⁵⁹Cu in the f7/2–p3/2 shell model with a contact force

⁵⁹Cu is modelled as nine protons and ten neutrons outside an inert ⁴⁰Ca core, in the finite basis of the orbits 0f7/2 and 1p3/2 at ε = 0 and 2.1 MeV. They interact only through the contact force −C b³ δ(r₁ − r₂), for oscillator orbitals of length b, with C = 80 MeV for pairs of isospin 0 and 50 MeV for isospin 1. Bound the ground-state energy E, the lowest of 1,362 levels.

Bounds are rounded outwards (lower ones down, upper ones up). Gaps come from the printed numbers, and each set of other percentages is rounded to sum to 100%, counting any unlisted rest.

Diagonal elements of the interaction V, in MeV:
f7/2–f7/2, J = 0…7: −2.43, −2.04, −0.58, −0.96, −0.28, −0.91, −0.14, −1.59
f7/2–p3/2, J = 2…5: −0.75, −0.83, −0.07, −1.46 (T = 0) and −0.70, 0, −0.22, 0 (T = 1)
p3/2–p3/2, J = 0…3: −1.80, −1.73, −0.36, −1.73
Between J = 0 pairs in f7/2, p3/2, V ≈ [−2.43, −0.97; −0.97, −1.80].

Average over all determinants of protons (f7/2)⁸ (p3/2)¹, neutrons (f7/2)⁸ (p3/2)². Pair counts times means of the unrounded V, isospin 0 then 1, are 36·(−1.2971) + 84·(−0.3474) for f7/2–f7/2, 12·(−0.8214) + 36·(−0.1711) for f7/2–p3/2 and 1.25·(−1.7286) + 1.75·(−0.6002) for p3/2–p3/2. With Σε = 6.3, this centroid gives E ≤ −88.80.

H is the sum over 171 pairs of V + (ε₁ + ε₂)/18, whose lowest eigenvalues, with their (J, T), are at least −3.060 (0, 1), −2.666 (1, 0), −1.974 (3, 0) and −1.822 (5, 0). So E ≥ 171·(−3.060) ≥ −523.26. By Sasaki's bound one pair state holds at most (19 − 1)/2 = 9 pairs, so filling the multiplets gives E ≥ 27·(−3.060) + 27·(−2.666) + 63·(−1.974) + 54·(−1.822) ≥ −377.36.

Minimizing ⟨H⟩ over two-body density matrices that obey necessary conditions gives a lower bound. Coupled to good angular momentum, the matrix has 30 entries, with ⟨T²⟩ ≥ 3/4. D, Q and G require ⟨O†O⟩ ≥ 0 for O = aa, a†a† and a†a, and T1 and T2 require ⟨O†O + OO†⟩ ≥ 0 for a†a†a† and a†a†a, in blocks labelled by the rank and isospin of O. Where a row's optimum clearly violates a block not yet imposed, one is named.
conditions | blocks, largest size | E ≥ | gap | violated eigenvalue | time
D | 12, 3 | −523.25 | 18626% | G(1, 0): −14 | 20 ms
DQ | 24, 3 | −104.82 | 591% | G(1, 0): −1.1 | 30 ms
DG | 28, 4 | −97.42 | 272% | Q(4, 0): −0.19 | 40 ms
DQG | 40, 4 | −92.95 | 79% | T2(1/2, 1/2): −0.049 | 50 ms
+T1 | 58, 12 | −92.95 | 79% | T2(1/2, 1/2): −0.049 | 0.1 s
+T2 | 79, 34 | −92.40 | 55% | – | 0.3 s
From above, Hartree–Fock (0.2 s) gives −89.81 and diagonalization (1,362 states, 0.3 s) gives −91.12. So −92.40 ≤ E ≤ −91.12 MeV, with the lower bound from the +T2 row, whose own certificate isn't printed. Gaps to that upper bound are shares of 2.32 MeV, the trial state's gain below the centroid.

In the trial state, the DQG certificate's squares make up its gap of 1.83 MeV (G 87%, Q 13%). Of its 16 G blocks, these matter most. Listed, from unrounded values, are the lowest eigenvalue at the DQ optimum, the MeV lost if the block is dropped, its squares' value in the trial state, and the main transitions in its leading square.
block | eigenvalue | loss | value | transitions
(1, 0) | −1.09 | 1.0 | 0.30 | 92% f7/2→f7/2, 8% p3/2→p3/2
(3, 0) | −1.09 | 0.72 | 0.68 | 54% f7/2→f7/2, 46% p3/2→p3/2
(2, 0) | −0.63 | 0.57 | 0.21 | 88% p3/2→f7/2, 11% f7/2→p3/2
(4, 0) | −0.63 | 0.11 | 0.25 | 89% p3/2→f7/2, 10% f7/2→p3/2
(5, 0) | −0.63 | 0.058 | 0.08 | 55% f7/2→f7/2, 43% p3/2→f7/2
(2, 1) | −0.07 | 0.012 | 0.04 | 87% p3/2→f7/2, 11% f7/2→f7/2
(0, 1) | 0.31 | 0.0099 | 0.02 | 96% f7/2→f7/2

The orbits' occupations (uncertified), and the number of pairs in the fullest J = 0 isotriplet, with I the total spin:
optimum | f7/2 | p3/2 | pairs | ⟨I²⟩
DQ | 13.90 | 5.10 | 11.45 | −131.8
DQG | 15.29 | 3.71 | 3.56 | 0.0
+T1 | 15.29 | 3.71 | 3.56 | 0.0
+T2 | 15.60 | 3.40 | 3.21 | 0.3
Hartree–Fock | 16.00 | 3.00 | 3.00 | 6.8
diagonalization | 15.81 | 3.19 | 3.02 | 3.8
The +T2 optimum is still no state, as an odd number of nucleons has ⟨I²⟩ ≥ 3/4.

The lowest level of each of these spins, with the same H, has these two lower bounds and upper bound:
I | DQG | +T2 | E ≤
1/2 | −92.93 | −92.39 | −89.23
3/2 | −92.83 | −92.25 | −91.12
5/2 | −92.65 | −91.96 | −89.21
7/2 | −92.30 | −91.51 | −89.17
9/2 | −91.80 | −90.93 | −86.95
11/2 | −91.16 | −90.20 | −86.99
13/2 | −90.37 | −89.33 | −84.53
These figures can't order I = 1/2, 5/2 or 7/2 against I = 3/2. Above the I = 3/2 level, I = 11/2 lies at 0.92 to 5.26, I = 9/2 lies at 0.19 to 5.30 and I = 13/2 lies at 1.79 to 7.72 MeV.